The order of the low levels of LiHeH₂⁵⁺ (square, R = 1.25 bohr)

Two electrons move in the continuum around fixed nuclei: Li, He, H(1) and H(2) go round a square of side R, where R = 1.25. In atomic units Ĥ = h₁ + h₂ + 1/r₁₂, with h = −∇²/2 − 3/r_Li − 2/r_He − 1/r_H(1) − 1/r_H(2). Energies omit the nuclear repulsion, 1/1.25 + 2/1.25 + 3/1.25 + 6/1.25 + 2/1.768 + 3/1.768 ≈ 12.428. The point group is Cs, with Li at (0.64, 0, 0), He at (−0.40, 0.69, 0), H(1) at (−1.09, −0.35, 0) and H(2) at (−0.05, −1.04, 0). Levels are numbered 1¹A′, 2¹A′, … in each sector. How much of their order can be proved?

Bounds are rounded outwards (lower ones down, upper ones up). Gaps come from the printed numbers.

The states of h below −1.85 are counted by the eigenvalues above 1 of its Birman–Schwinger kernel. Expanding that in 1540 Sturmians, with a bound on the rest, shows that eigenvalue number 14 is at most 0.959, so there are only 13: 9×a′ + 4×a″. Gaussian orbitals |i⟩ approximate those, and 8×a′ + 3×a″ more allow for correlation. Bounds on their residuals prove h ≥ Σ eᵢ|i⟩⟨i| − 1.85(1 − P), where P projects on all 24. These are the main ones used below, with their radius about the centre of charge, their mean inverse distance from each kind of centre (which shows where they sit) and their e:

orbital | √⟨r²⟩ | ⟨1/r_Li⟩ | ⟨1/r_He⟩ | ⟨1/r_H(1)⟩ | ⟨1/r_H(2)⟩ | e
1a′ | 0.801 | 2.83 | 0.93 | 0.61 | 0.82 | −7.584
2a′ | 1.02 | 1.13 | 1.99 | 0.89 | 0.64 | −5.454
3a′ | 1.21 | 0.88 | 0.85 | 0.99 | 1.31 | −4.371
1a″ | 1.32 | 0.92 | 0.79 | 0.63 | 0.69 | −3.649
4a′ | 1.6 | 0.82 | 0.71 | 0.87 | 0.89 | −3.138
5a′ | 1.7 | 0.80 | 0.70 | 0.80 | 0.60 | −3.048

Without repulsion a configuration has its bare energy, the sum of its e. A state with an electron outside P is only known to lie above −7.584 − 1.85 = −9.434, a ceiling on every bound from these orbitals. Bazley's projection restores part of the repulsion: by Cauchy–Schwarz, 1/r₁₂ is at least the operator that is (Q r₁₂ Q)⁻¹ on a set Q of configurations and 0 elsewhere, so that replacement lowers every level. Here Q holds all 576 products, and the true Ĥ in the same space gives upper bounds (9.6 s). Each gap is relative to the level's distance below the one-electron ion at −7.582.

level | leading configuration (uncertified) | its bare energy | lower | upper | gap
1¹A′ | (1a′)² 94% | −7.584 − 7.584 = −15.168 | −13.696 | −13.580 | 1.9%
1³A′ | 1a′ 2a′ over 99% | −7.584 − 5.454 = −13.038 | −12.265 | −12.251 | 0.30%
2¹A′ | 1a′ 2a′ 92% | −7.584 − 5.454 = −13.038 | −11.975 | −11.884 | 2.1%
2³A′ | 1a′ 3a′ 98% | −7.584 − 4.371 = −11.955 | −11.217 | −11.203 | 0.39%
3¹A′ | 1a′ 3a′ 96% | −7.584 − 4.371 = −11.955 | −11.119 | −11.085 | 0.97%
1³A″ | 1a′ 1a″ 98% | −7.584 − 3.649 = −11.233 | −10.475 | −10.458 | 0.59%
1¹A″ | 1a′ 1a″ 95% | −7.584 − 3.649 = −11.233 | −10.385 | −10.349 | 1.3%
3³A′ | 1a′ 4a′ 94% | −7.584 − 3.138 = −10.722 | −10.090 | −10.067 | 0.93%
4¹A′ | 1a′ 4a′ 84% | −7.584 − 3.138 = −10.722 | −10.041 | −9.990 | 2.1%
4³A′ | 1a′ 5a′ 92% | −7.584 − 3.048 = −10.632 | −9.983 | −9.956 | 1.1%
5¹A′ | 1a′ 5a′ 82% | −7.584 − 3.048 = −10.632 | −9.912 | −9.857 | 2.4%

The same calculation puts every other level at −9.843 or above, so exactly 6·1 + 5·3 = 21 states lie lower, counting each level's spin and spatial degeneracy. The proved order is 1¹A′ < 1³A′ < 2¹A′ < 2³A′ < 3¹A′ < 1³A″ < 1¹A″ < 3³A′ < 4¹A′ < 4³A′ < 5¹A′.

Separate Temple–Lehmann bounds with correlated Gaussians narrow 1¹A′ to [−13.588760, −13.588557], 1³A′ to [−12.252871, −12.252466], 2¹A′ to [−11.89371, −11.89274], 3¹A′ to [−11.0917, −11.0892] and 1³A″ to [−10.46202, −10.46034].

Where one configuration makes up at least half of both a triplet and a singlet of the same symmetry, the best of these enclosures test Hund's rule. The means are those of the pure configuration in each spin:

configuration | levels | ⟨r₁₂⟩ | ⟨1/r₁₂⟩ | singlet − triplet | lower level
1a′ 2a′ | 1³A′, 2¹A′ | 1.41, 1.18 | 0.801, 1.17 | [0.358756, 0.360131] | triplet
1a′ 3a′ | 2³A′, 3¹A′ | 1.48, 1.36 | 0.775, 0.939 | [0.1113, 0.1278] | triplet
1a′ 1a″ | 1³A″, 1¹A″ | 1.45, 1.32 | 0.809, 0.974 | [0.07534, 0.11302] | triplet
1a′ 4a′ | 3³A′, 4¹A′ | 1.71, 1.69 | 0.674, 0.783 | [0.026, 0.100] | triplet
1a′ 5a′ | 4³A′, 5¹A′ | 1.75, 1.69 | 0.698, 0.828 | [0.044, 0.126] | triplet